Ground state of 16 particles with the Yukawa repulsion exp(−r)/r on a prolate spheroid

16 identical classical particles lie on the spheroid ρ² + (z/3)² = 1 (ρ is the distance from the z axis). Each of the 120 pairs adds v = exp(−r)/r, with r the straight-line distance. Enclose the lowest energy E₀ over all configurations.

Bounds, including the cost of any other n, are rounded outwards (lower ones down, upper ones up). Gaps come from the printed bounds, and shares of the gap are rounded so that they add up.

The tangent in r² at r = 4.38 gives v ≥ 0.010552 − 0.00040098r² (rounded outwards). All points lie in a ball of squared radius 9, so Σ_pairs r² ≤ 2304, and E₀ ≥ 0.34. A regular 16-gon at ρ = 1 has the distances 0.39, 0.765, 1.111, 1.414, 1.663, 1.848, 1.962, 2. Unrounded, they give v = 1.735, 0.6078, 0.2963, 0.1719, 0.1140, 0.08529, 0.07170, 0.06767, so E₀ ≤ 49.9.

The best of 600 numerical descents (point group C2), with its particles grouped by place on the meridian, and with distances and energies from the unrounded positions:
particles | ρ | z | azimuths φ (°) | nearest r | Σv within
1 | 0.037 | 2.998 | 163 | 1.153 | 0
3 | 0.71 to 0.78 | 1.86 to 2.11 | 66 178 299 | 1.15 to 1.27 | 0.632
4 | 0.95 to 0.99 | 0.35 to 0.91 | 0 92 176 258 | 1.35 to 1.41 | 0.841
4 | 0.95 to 0.99 | −0.91 to −0.35 | 36 128 230 312 | 1.35 to 1.41 | 0.841
3 | 0.71 to 0.78 | −2.11 to −1.86 | 62 189 310 | 1.15 to 1.27 | 0.632
1 | 0.037 | −2.998 | 324 | 1.153 | 0
Pairs between rows add 6.271. The total, verified and rounded up, gives E₀ ≤ 9.217.

Let K(x, x′) = Σ_m K_m(s, s′) cos m(φ − φ′), s being the place on the meridian. If each K_m is a positive semidefinite form in a few functions of s, then Σ_ij K, with i = j included, is a sum of squares. Subtracting it and sharing the one-body terms among the pairs gives E₀ ≥ 120 min [v − 2K(x, x′) + W(x) + W(x′)] with W = −K(x, x)/15. With functions adapted to the trial configuration above, a semidefinite program picks K at sampled positions, and the minimum is then bounded rigorously on small cells that cover all positions. Its dual, the relaxed optimum, is a pair distribution that no configuration need have. The table gives its (uncertified) particle count and mean z in zones cut midway between the rows above. Gaps are relative to 16a|v′(a)| = 7.61, with a = 1.31 the median nearest distance.
functions for m = 0, 1, … | relaxed optimum | lower bound | gap | seconds
6 2 | 1.32 at 2.92, 2.86 at 2.07, 4.49 at 0.36, 3.21 at −0.53, 2.86 at −2.1, 1.26 at −2.92 | 6.76 | 32% | 5.6
7 4 2 | 1.77 at 2.88, 1.65 at 1.75, 4.55 at 0.82, 4.56 at −0.8, 1.72 at −1.76, 1.75 at −2.87 | 8.310 | 12% | 6.3
10 7 5 3 | 1.22 at 2.99, 3.08 at 1.89, 3.71 at 0.63, 3.71 at −0.63, 3.07 at −1.9, 1.21 at −2.99 | 9.105 | 1.5% | 6.7
13 11 9 7 4 1 | 1 at 3, 3.03 at 1.99, 4 at 0.67, 3.95 at −0.68, 3.02 at −1.99, 1 at −3 | 9.185 | 0.42% | 14
13 12 12 12 11 8 6 3 | 0.99 at 3, 3.03 at 2, 4.02 at 0.67, 3.94 at −0.68, 3.03 at −2, 0.99 at −3 | 9.189 | 0.37% | 26

Of the best kernel's gap of 0.028 (with shares from unrounded values), 18% is the trial's Σ_ij K, led by m = 2 (6%) and m = 1 (5%). Passing from sampled positions to whole cells loses 63%, and the rest is pairs above the minimum.

The number n of particles with |z| < 3 cos(5π/32) ≈ 2.646 is 14 in the trial and 14.02 in the best kernel's relaxed optimum. Once n is fixed, pairs with two, one or no particles there can have separate minima. For n = 14 a new kernel gives 91 × 0.076562 + 28 × 0.076651 + 1 × 0.077449 ≥ 9.190. One more kernel is made for n = 0 to 13 together and one for n = 15 to 16 together (86 s in all), and each n takes the best bound from any kernel, the earlier ones included:
n | E, at least
0 to 11 | 9.427
12 | 9.332
13 | 9.248
14 | 9.190
15 | 9.274
16 | 9.366
Every ground state thus has n = 14, and any other n costs at least 0.031 more. In all, 9.190 ≤ E₀ ≤ 9.217, a gap of 0.35% against the tangent's 117%.